The mixture A₁₀B₁₀ in a one-dimensional trap, with contact forces

Ten bosons A of mass 1 and ten bosons B of mass 3 move in ℝ, each with p²/2m + ½mx² (ħ = ω = 1). A pair at distance r has V = −0.2δ(r) for AA, V = −0.1δ(r) for AB and V = 0 for BB. E is the ground-state energy.

Bounds, including those on the pairs' levels, are rounded outwards (lower ones down, upper ones up); a tiny safety margin can shift even round values. The gap and percentages come from the printed numbers.

The total mass is 10 + 30 = 40. Post's identity makes H − 1/2 a sum of pair terms ½wp² + ½kr² + V, with k = mm′/40 and w = (m + m′)²/(40mm′). For gδ(r) the lowest level is η√(wk), where 2Γ(¾ − η/2)/Γ(¼ − η/2) = −γ and γ = g/(w³k)^¼.
pair | number | k | w | √(wk) | γ | η | level ≥
AA | 45 | 1/40 | 1/10 | 0.05000 | −2.82843 | −3.9695 | −0.1985
AB | 100 | 3/40 | 2/15 | 0.1000 | −0.86603 | −0.1916 | −0.0192
BB | 45 | 9/40 | 1/10 | 0.1500 | 0 | 0.5000 | 0.0749
So E ≥ 0.5 − 45 × 0.1985 − 100 × 0.0192 + 45 × 0.0749 = −6.9820.

The internal kinetic energy of A₁₀ and B₁₀ can be reshared, since any normalized mix of pᵢ − P/N, pⱼ − P′/N′ and two species' relative momentum is conjugate to r, with P and P′ their total momenta. A share s from N bosons of total mass M gives like pairs w = 4s/M, and n unlike pairs √w = Σ√(s(N − 1)²/Mn) + √((M + M′)²/40MM′n). A gives 0.58 (was 1/4) to AA and 0.42 (was 3/4) to AB; B gives 0.68 (was 1/4) to AB and 0.32 (was 3/4) to BB (20 ms to optimize).
pair | w, rounded down | √(wk) | γ | η | level ≥
AA | 0.58 × 2/5 ≥ 0.23200 | 0.07616 | −1.5046 | −1.0401 | −0.0793
AB | [√(0.42 × 81/1000) + √(0.68 × 27/1000) + √(1/750)]² ≥ 0.12706 | 0.09762 | −0.8979 | −0.2262 | −0.0221
BB | 0.32 × 2/15 ≥ 0.042666 | 0.09798 | 0 | 0.5000 | 0.0489
Now E ≥ 0.5 − 45 × 0.0793 − 100 × 0.0221 + 45 × 0.0489 = −3.0780.

From above take exp(−½Σar²), with a = 0.104 for AA, 0.147 for AB and 0.245 for BB. A pair has ⟨r²⟩ = (1/2)R and ⟨δ⟩ = 1/√(πR), where R is its resistance in a network of conductances a. Modes within A have stiffness 10 × 0.104 + 10 × 0.147 = 2.51 and within B have stiffness 10 × 0.147 + 10 × 0.245 = 3.92. Energies are rounded up.
pair | R | (1/4)a(1/m + 1/m′) | (1/4)kR | ⟨V⟩ | all such pairs
AA | 2/2.51 ≈ 0.7968 | 0.0520 | 0.0050 | −0.1264 | −3.1230
AB | (9/10)/2.51 + (9/10)/3.92 + 1/14.70 ≈ 0.6562 | 0.0490 | 0.0124 | −0.0696 | −0.8200
BB | 2/3.92 ≈ 0.5102 | 0.0409 | 0.0287 | 0 | 3.1320
With the centre of mass, E ≤ −0.3110.

So −3.0780 ≤ E ≤ −0.3110. The gap 2.7670 is 22% of the trial state's Σ|⟨V⟩| = 12.6, and resharing closed 59% of Post's. Gaussians of the unrounded widths overshoot the reshared levels by totals of 1.3810 for AA, 1.3309 for AB and 0.0318 for BB, leaving 0.0233 for the trial state's extra kinetic energy and rounding.

Changing only AB gives:
V for AB | A's share to AB | Post | reshared | upper
0.1δ(r) | 0.22 | 3.488 | 8.428 | 11.130
−0.05δ(r) | 0.32 | −2.972 | 1.361 | 2.977
−0.2δ(r) | 0.57 | −19.332 | −14.313 | −8.106